Weighted Anderson clusters for a spin-(1, ½, 1) Heisenberg strip with three sites, one triangle and two squares per cell

Each cell n ∈ ℤ has spins aₙ, bₙ and cₙ of lengths 1, ½ and 1 (ħ = 1), and

H = Σₙ [2 (aₙ·bₙ + aₙ·cₙ + aₙ·aₙ₊₁) + bₙ·cₙ + bₙ·bₙ₊₁ + cₙ·aₙ₊₂].

Bound the ground-state energy per cell, e, by sharing each coupling among its copies in a finite cluster, equally and then optimally.

Gaps come from the printed, rounded bounds.

If the translates of K add up to H, then e is at least K's lowest level. All bounds are verified and rounded outwards. On the consecutive sites c₁, a₂, b₂, c₂, a₃, b₃ (written c₁…b₃), equal shares give

K = a₂·b₂ + a₃·b₃ + 2 (a₂·c₂ + a₂·a₃) + b₂·c₂ + b₂·b₃ + c₁·a₃.

The lowest sectors of K begin at −8.595 for total spin 0 (9 multiplets), −8.108 for 1 (21), −6.933 for 2 (21) and −4.769 for 3 (13). So e ≥ −8.595.

On c₁…c₃, equal shares give

K = a₂·b₂ + a₃·b₃ + a₂·c₂ + a₃·c₃ + 2 a₂·a₃ + (1/2) (b₂·c₂ + b₃·c₃) + b₂·b₃ + c₁·a₃.

The lowest sectors of K begin at −7.316 for total spin 0 (21 multiplets), −7.917 for 1 (51), −7.452 for 2 (55) and −6.410 for 3 (39). So e ≥ −7.917.

The lowest multiplet has ⟨a₂·b₂⟩ = −0.471 and ⟨a₃·b₃⟩ = −0.450; ⟨a₂·c₂⟩ = −1.46 and ⟨a₃·c₃⟩ = −1.20; ⟨b₂·c₂⟩ = 0.312 and ⟨b₃·c₃⟩ = 0.265. To first order, moving part of a positive coupling to a copy with a higher mean raises the level. Optimizing and rounding gives

K = 0.5 a₂·b₂ + 1.5 a₃·b₃ + 0.25 a₂·c₂ + 1.75 a₃·c₃ + 2 a₂·a₃ + 0.5 b₂·c₂ + 0.5 b₃·c₃ + b₂·b₃ + c₁·a₃.

The lowest sectors of K begin at −6.778 for total spin 0, −7.827 for 1, −7.831 for 2 and −7.715 for 3. So e ≥ −7.831. This cluster's −7.823 in the table below uses the shares before rounding.

Matrix-product states of bond dimension χ give e ≤ −6.658 (χ = 2), −6.885 (χ = 4), −7.005 (χ = 8), −7.044 (χ = 16), −7.056 (χ = 32) and −7.059 (χ = 48). For 8 of the 12 clusters tried, picked by their results, the table has the lower bound with equal shares, that level's total spin, and the bound with optimized shares. A gap is the distance to −7.059 as a fraction of |e| ≈ 7.059.

cluster | spins | states | equal shares | total spin | gap | optimized | gap | time
c₁…b₃ | 6 | 324 | −8.595 | 0 | 22% | −8.569 | 21% | 0.03 s
c₁…c₃ | 7 | 972 | −7.917 | 1 | 12% | −7.823 | 11% | 0.08 s
a₁…b₃ | 8 | 1944 | −7.965 | ½ | 13% | −7.864 | 11% | 0.2 s
b₁…c₃ | 8 | 1944 | −7.944 | ½ | 13% | −7.663 | 8.6% | 0.2 s
c₁…a₄ | 8 | 2916 | −7.672 | 2 | 8.7% | −7.443 | 5.4% | 0.2 s
b₁…a₄ | 9 | 5832 | −7.783 | 3/2 | 10% | −7.330 | 3.8% | 0.3 s
c₁…c₄ | 10 | 17496 | −7.502 | ½ | 6.3% | −7.324 | 3.8% | 2 s
a₁…a₄ | 10 | 17496 | −7.558 | 3/2 | 7.1% | −7.315 | 3.6% | 1 s

So −7.315 ≤ e ≤ −7.059. The lower bound comes from the row a₁…a₄, whose shares are listed below. Optimized, c₁…a₄ already beats the −7.502 of ten spins with equal shares. On c₁…a₄ optimizing gains 0.229. With the rest kept equal, reweighting aₙ·bₙ, aₙ·cₙ and aₙ·aₙ₊₁ alone recovers 30% of the unrounded gain; bₙ·cₙ and cₙ·aₙ₊₂ alone, 27% (separate gains need not add up).

On a₁…a₄, the rounded shares below, listed from left to right, prove e ≥ −7.315. At the optimum, some state of the lowest level gives all copies of a term one mean. The means are uncertified.

term | copies' means at equal shares | new shares | common mean at the optimum | trial state
aₙ·bₙ | −0.71, −0.58, −0.59 | 0.1, 0.48, 1.42 | −0.607 | −0.625
aₙ·cₙ | −1.45, −1.31, −1.26 | 0.18, 0.25, 1.57 | −1.379 | −1.339
aₙ·aₙ₊₁ | −1.18, −1.11, −1.20 | 0.11, 1.02, 0.87 | −1.114 | −1.079
bₙ·cₙ | 0.45, 0.36, 0.43 | 0.15, −0.11, 0.96 | 0.447 | 0.443
bₙ·bₙ₊₁ | −0.40, −0.43 | 0.46, 0.54 | −0.411 | −0.359
cₙ·aₙ₊₂ | −1.11, −1.50 | 1.01, −0.01 | −1.150 | −1.056

With coupling J on bₙ·cₙ, bₙ·bₙ₊₁ and cₙ·aₙ₊₂, the cluster c₁…c₃ has these rounded best shares. The upper bounds use χ ≤ 16.

J | equal-share bound | shares of aₙ·bₙ | aₙ·cₙ | bₙ·cₙ | e ≥ | e ≤
0.25 | −7.078 | 0.75, 1.25 | 0.75, 1.25 | 0, 0.25 | −7.072 | −6.467
0.5 | −7.280 | 0.5, 1.5 | 0.5, 1.5 | 0.25, 0.25 | −7.255 | −6.628
1.5 | −8.859 | 0.5, 1.5 | 0.25, 1.75 | 0.5, 1 | −8.691 | −7.590
2 | −10.029 | 0.5, 1.5 | 0, 2 | 0.5, 1.5 | −9.811 | −8.424